A two-dimensional donor in a disc with a magnetic field: hypervirial bounds

In effective atomic units, H = ½(−i∇ + A)² − 2/r acts in the 2D continuum region r < 4, with ψ = 0 at r = 4. The vector potential A_φ = 0.125r describes a uniform field B = 0.25. States go as e^(imφ). Use moments of the density to locate E, the second level with m = −3, and its force on the wall at r = R = 4, meaning −∂E/∂R at fixed potential. Levels are counted within that sector.

Bounds, including intermediate ones, are rounded outwards (lower ones down, upper ones up). Gaps come from the printed numbers.

Here ½(m/r + A_φ)² = 4.5/r² − 0.375 + 0.0078125r². With r = 4x and e = 32E, u = √r × (radial function) obeys −u″ + Qu = eu, where Q = (35/4)/x² − 16/x − 12 + 4x². Let ∫u² dx = 1 and w = u′(1)². For g(0) = 0, the commutator with g∂ + ∂g gives ⟨Dg⟩ = g(1)w, where Dg = ½g‴ + 2(e − Q)g′ − Q′g. So
  g = x: w = 2e + 16⟨1/x⟩ + 24 − 16⟨x²⟩
  g = x²: w = 4e⟨x⟩ − (35/2)⟨1/x⟩ + 48 + 48⟨x⟩ − 24⟨x³⟩
  g = x³: w = 6e⟨x²⟩ − 32 + 80⟨x⟩ + 72⟨x²⟩ − 32⟨x⁴⟩
  g = x⁴: w = 8e⟨x³⟩ − (81/2)⟨x⟩ + 112⟨x²⟩ + 96⟨x³⟩ − 40⟨x⁵⟩
  g = x⁵: w = 10e⟨x⁴⟩ − 40⟨x²⟩ + 144⟨x³⟩ + 120⟨x⁴⟩ − 48⟨x⁶⟩
  g = x⁶: w = 12e⟨x⁵⟩ − (55/2)⟨x³⟩ + 176⟨x⁴⟩ + 144⟨x⁵⟩ − 56⟨x⁷⟩
  g = x⁷: w = 14e⟨x⁶⟩ + 208⟨x⁵⟩ + 168⟨x⁶⟩ − 64⟨x⁸⟩
  g = x⁸: w = 16e⟨x⁷⟩ + (91/2)⟨x⁵⟩ + 240⟨x⁶⟩ + 192⟨x⁷⟩ − 72⟨x⁹⟩
If Dg > 0 inside and g(1) ≤ 0, the two sides have opposite signs, so no level has that e. Dg is linear in e, so checking two energies excludes all between. The windows below are placed knowing the levels, from local-energy bounds.

g = x − 15x² + 111x³ − 438x⁴ + 929x⁵ − 1061x⁶ + 615x⁷ − 142x⁸ has g(1) = 0 and
  x·Dg = e(2x − 60x² + 666x³ − 3504x⁴ + 9290x⁵ − 12732x⁶ + 8610x⁷ − 2272x⁸) + 557/2 − 4248x + 25899x² − 78240x³ + (242531/2)x⁴ − 78808x⁵ − 13805x⁶ + 24648x⁷ + 32152x⁸ − 39360x⁹ + 10224x¹⁰.
At e = 17 that is 557/2 − 4214x + 24879x² − 66918x³ + (123395/2)x⁴ + 79122x⁵ − 230249x⁶ + 171018x⁷ − 6472x⁸ − 39360x⁹ + 10224x¹⁰, which stays above 0.15 on 0 < x < 1, coming closest near x = 0.75.
At e = 26 that is 557/2 − 4196x + 24339x² − 60924x³ + (60323/2)x⁴ + 162732x⁵ − 344837x⁶ + 248508x⁷ − 26920x⁸ − 39360x⁹ + 10224x¹⁰, which stays above 0.5 on 0 < x < 1, coming closest near x = 0.45.
This excludes 17 ≤ e ≤ 26.

g = 6x − 91x² + 593x³ − 1933x⁴ + 2837x⁵ − 5863x⁷ + 8090x⁸ − 4656x⁹ + 1017x¹⁰ has g(1) = 0 and
  x·Dg = e(12x − 364x² + 3558x³ − 15464x⁴ + 28370x⁵ − 82082x⁷ + 129440x⁸ − 83808x⁹ + 20340x¹⁰) + 3377/2 − 23200x + (242717/2)x² − 287376x³ + 225144x⁴ + 321464x⁵ − 774089x⁶ + 298968x⁷ + (985581/2)x⁸ − 321296x⁹ − 338400x¹⁰ + 372480x¹¹ − 89496x¹².
At e = 31 that is 3377/2 − 22828x + (220149/2)x² − 177078x³ − 254240x⁴ + 1200934x⁵ − 774089x⁶ − 2245574x⁷ + (9010861/2)x⁸ − 2919344x⁹ + 292140x¹⁰ + 372480x¹¹ − 89496x¹², which stays above 1.6 on 0 < x < 1, coming closest near x = 0.50.
At e = 39 that is 3377/2 − 22732x + (214325/2)x² − 148614x³ − 377952x⁴ + 1427894x⁵ − 774089x⁶ − 2902230x⁷ + (11081901/2)x⁸ − 3589808x⁹ + 454860x¹⁰ + 372480x¹¹ − 89496x¹², which stays above 1.2 on 0 < x < 1, coming closest near x = 0.44.
This excludes 31 ≤ e ≤ 39.

Local-energy bounds show that the second level is the only one between e = 39 and 88, with the next Δ ≈ 69.9 higher. For each degree of g, linear programs extend chains of excluded windows inwards from those two values until the steps become small, each aimed part of the way to the known level and checked exactly. On what is left, any g with g(1) = 1 puts w between the extremes of Dg.
degree | new windows | e ≥ | e ≤ | gap/Δ | w ≥ | w ≤ | seconds
4 | 0 | 39 | 88 | 0.70 | – | – | 0.05
6 | 0 | 39 | 88 | 0.70 | – | – | 0.07
8 | 0 | 39 | 88 | 0.70 | – | – | 0.09
10 | 4 | 46 | 88 | 0.60 | – | – | 0.2
12 | 14 | 51.5 | 56.7 | 0.074 | 153 | 164 | 0.6
14 | 9 | 52.82 | 53.44 | 0.0089 | 155.9 | 157.3 | 0.6
16 | 13 | 53.085 | 53.139 | 7.7e-4 | 156.49 | 156.61 | 0.9
The best of these give 1.6589 ≤ E ≤ 1.6606, and the force w/(2R³) = w/128 lies between 1.22257 and 1.22352.

The eigenfunction has e ≈ 53.1, ⟨1/x⟩ ≈ 2.027, ⟨x⟩ ≈ 0.5785 and ⟨x²⟩ ≈ 0.3816 (uncertified), so the first relation reads w ≈ 106.2 + 32.4 + 24.0 − 6.1 ≈ 157.